Order of two Bloch levels at Γ in a hexagonal lattice with space group P3̄c1

A particle in the infinite continuum has H = −∇² + V, with

V = 0.4 C₁ + 0.5 C₂
C₁ = cos(x − 2z) + cos(y + 2z) + cos(x − y + 2z)
C₂ = [sin(2x − y) − sin(x − 2y) − sin(x + y)] sin z

The coordinates are the phases bᵢ·r of the cell's reciprocal basis, so ∇² = ∂x² + ∂x∂y + ∂y² + 0.5∂z², with energies in units of ħ²b₁²/2m. Reciprocal vectors G = (h, j, l) have integer entries, and |G|² = h² + hj + j² + 0.5l².

At Bloch vector k = (0, 0, 0), sector A is odd under (x, y, z) → (−x + y, y, z + π) and (−x, −x + y, −z + π). Sector B is odd under (−x + y, y, z + π) and (y, −x + y, −z). Bound their lowest levels, E_A and E_B, and Δ = E_B − E_A.

Bounds are rounded outwards (lower ones down, upper ones up). Percentages and bounds on Δ come from the printed numbers.

Term by term V ≥ −(0.4×3 + 0.5×3) = −2.7, and subdividing the cell proves V ≥ v = −1.42.

Sector A has symmetrized waves of kinetic energy 0.5, 1.5, 1.5, …, of which nine are needed.

function | kinetic energy t | mean square
f₁ = cos z | 0.5 | 1/2
f₂ = cos(x − z) + cos(y + z) + cos(x − y + z) | 1.5 | 3/2
f₃ = [cos(2x − y) + cos(x − 2y) + cos(x + y)] cos z | 3.5 | 3/4
f₄ = [sin(2x − y) − sin(x − 2y) − sin(x + y)] sin 2z | 5 | 3/4
f₅ = cos(x + 3z) + cos(y − 3z) + cos(x − y − 3z) | 5.5 | 3/2
f₆ = cos(x − 3z) + cos(y + 3z) + cos(x − y + 3z) | 5.5 | 3/2
f₇ = cos(3x − 2y) − cos(3x − y) − cos(2x − 3y) + cos(2x + y) + cos(x − 3y) − cos(x + 2y) | 7 | 3
f₈ = cos(2x − 3z) + cos(2y + 3z) + cos(2x − 2y + 3z) | 8.5 | 3/2
f₉ = cos(3x − 2y + 2z) − cos(3x − y − 2z) − cos(2x − 3y + 2z) + cos(2x + y − 2z) + cos(x − 3y − 2z) − cos(x + 2y + 2z) | 9 | 3

C₁f₁ = (1/2) f₂ + (1/2) f₆
C₂f₁ = (1/2) f₄
Vf₁ = 0.2 f₂ + 0.25 f₄ + 0.2 f₆
C₁f₂ = (3/2) f₁ + f₃ + f₅ + (1/2) f₈
C₂f₂ = (1/4) f₇ − (1/4) f₉
Vf₂ = 0.6 f₁ + 0.4 f₃ + 0.4 f₅ + 0.125 f₇ + 0.2 f₈ − 0.125 f₉

So f₁ has energy θ = 0.5, and squared couplings (after normalization) w₂ = 0.2²×3 = 0.12, w₄ = 0.25²×(3/2) = 0.09375 and w₆ = 0.2²×3 = 0.12. Orthogonal to f₁ and f₂, H ≥ t + v ≥ 1.5 − 1.42 = 0.08. So E = 0.079 is a lower bound if the Schur complement of H − E on f₁ and f₂ is nonnegative. Each other function lowers that by at most the product of its couplings over t + v − E, which leaves 1/2 × [[a, b], [b, c]], with
a = 0.421 − 0.09375/3.501 − 0.12/4.001 ≥ 0.3642
c = 4.263 − 0.24/2.001 − 0.48/4.001 − 0.09375/5.501 − 0.12/7.001 − 0.09375/7.501 ≥ 3.9764
b = 0.6
As a > 0 and ac ≥ b², E_A ≥ 0.079. From above, f₁ + u f₂ has energy (0.5 + 1.2 u + 4.5 u²)/(1 + 3 u²), and u = −0.18 gives E_A ≤ 0.392.

Sector B starts at t = 0.5, 1.5, 1.5, …, of which ten are needed.

function | t | mean square
g₁ = sin z | 0.5 | 1/2
g₂ = sin(x − z) − sin(y + z) − sin(x − y + z) | 1.5 | 3/2
g₃ = sin(2x − y) − sin(x − 2y) − sin(x + y) | 3 | 3/2
g₄ = [cos(2x − y) + cos(x − 2y) + cos(x + y)] sin z | 3.5 | 3/4
g₅ = [sin(2x − y) − sin(x − 2y) − sin(x + y)] cos 2z | 5 | 3/4
g₆ = sin(x + 3z) − sin(y − 3z) − sin(x − y − 3z) | 5.5 | 3/2
g₇ = sin(x − 3z) − sin(y + 3z) − sin(x − y + 3z) | 5.5 | 3/2
g₈ = sin(3x − 2y) + sin(3x − y) − sin(2x − 3y) − sin(2x + y) − sin(x − 3y) − sin(x + 2y) | 7 | 3
g₉ = sin(2x − 3z) − sin(2y + 3z) − sin(2x − 2y + 3z) | 8.5 | 3/2
g₁₀ = sin(3x − 2y + 2z) + sin(3x − y − 2z) − sin(2x − 3y + 2z) − sin(2x + y − 2z) − sin(x − 3y − 2z) − sin(x + 2y + 2z) | 9 | 3

C₁g₁ = (1/2) g₂ − (1/2) g₇
C₂g₁ = (1/2) g₃ − (1/2) g₅
Vg₁ = 0.2 g₂ + 0.25 g₃ − 0.25 g₅ − 0.2 g₇
C₁g₂ = (3/2) g₁ + g₄ − g₆ + (1/2) g₉
C₂g₂ = −(1/4) g₈ + (1/4) g₁₀
Vg₂ = 0.6 g₁ + 0.4 g₄ − 0.4 g₆ − 0.125 g₈ + 0.2 g₉ + 0.125 g₁₀

Here θ = 0.5, and w₂ = 0.2²×3 = 0.12, w₃ = 0.25²×3 = 0.1875, w₅ = 0.25²×(3/2) = 0.09375 and w₇ = 0.2²×3 = 0.12. Keeping g₁ and g₂, with E = 0.079 below 1.5 − 1.42:
a = 0.421 − 0.1875/1.501 − 0.09375/3.501 − 0.12/4.001 ≥ 0.2393
c = 4.263 − 0.24/2.001 − 0.48/4.001 − 0.09375/5.501 − 0.12/7.001 − 0.09375/7.501 ≥ 3.9764
b = 0.6
As a > 0 and ac ≥ b², E_B ≥ 0.079. From above, g₁ + u g₂ has energy (0.5 + 1.2 u + 4.5 u²)/(1 + 3 u²), and u = −0.18 gives E_B ≤ 0.392.

So far −0.313 ≤ Δ ≤ 0.313, which leaves the order open. Now let P project on a sector's n functions of least kinetic energy, listed above or not. Ritz's upper bound ignores the rest. Schur's lower bound keeps the couplings to them, but lowers V to −1.42 among them. Aronszajn's lowers W = V + 1.42 ≥ 0 to WP(PWP)⁻¹PW, and also bounds the second level, which Temple's inequality needs.

sector | n | Ritz (upper) | Schur | Aronszajn | Temple | (upper − best lower)/splitting | time
A | 1 | 0.50 | −0.13 | −0.06 | no bound | 902% | 6 ms
A | 3 | 0.392 | 0.326 | 0.330 | 0.176 | 99.9% | 5 ms
A | 7 | 0.390 | 0.328 | 0.331 | 0.190 | 95% | 6 ms
A | 16 | 0.34571 | 0.34526 | 0.34527 | 0.34225 | 0.71% | 5 ms
A | 37 | 0.345350 | 0.345325 | 0.345326 | 0.345055 | 0.039% | 9 ms
A | 83 | 0.34532788 | 0.34532785 | 0.34532785 | 0.34532725 | 4.8×10⁻⁵% | 20 ms
B | 1 | 0.50 | −0.17 | −0.08 | no bound | 934% | 4 ms
B | 3 | 0.40 | 0.20 | 0.22 | −0.26 | 290% | 5 ms
B | 8 | 0.328 | 0.267 | 0.271 | 0.008 | 92% | 4 ms
B | 19 | 0.28399 | 0.28311 | 0.28314 | 0.27354 | 1.4% | 6 ms
B | 45 | 0.2832413 | 0.2832377 | 0.2832378 | 0.2831525 | 0.0056% | 10 ms
B | 101 | 0.28323805 | 0.28323803 | 0.28323803 | 0.28323749 | 3.2×10⁻⁵% | 31 ms

Hence −0.06208985 ≤ Δ ≤ −0.06208980, and B is lower. Among all the levels at this k (uncertified), E_A is band 3 and E_B is band 2.

First-order perturbation theory gives Δ = 0, missing the splitting. Second order gives 0.5 − 0.12/1 − 0.09375/4.5 − 0.12/5 ≈ 0.3352 for A, which is provably too low, by about 16% of |Δ|. For B it gives 0.5 − 0.12/1 − 0.1875/2.5 − 0.09375/4.5 − 0.12/5 ≈ 0.2602, which is provably too low, by about 37% of |Δ|.

Against E_B ≈ 0.2832, at n = 8 the Ritz value, 0.3273, is 0.0441 too high and the Schur bound, 0.2675, is 0.0157 too low. The omitted part of the state has mean kinetic energy 5.4 and mean potential −0.1 (uncertified), where the bound assumes −1.42. Giving every omitted function the least of their kinetic energies, 5, makes the Schur bound 0.2599, which multiplies its error by 1.5. Using the floor −2.7 instead makes the Schur bound 0.2359, which multiplies its error by 3.0.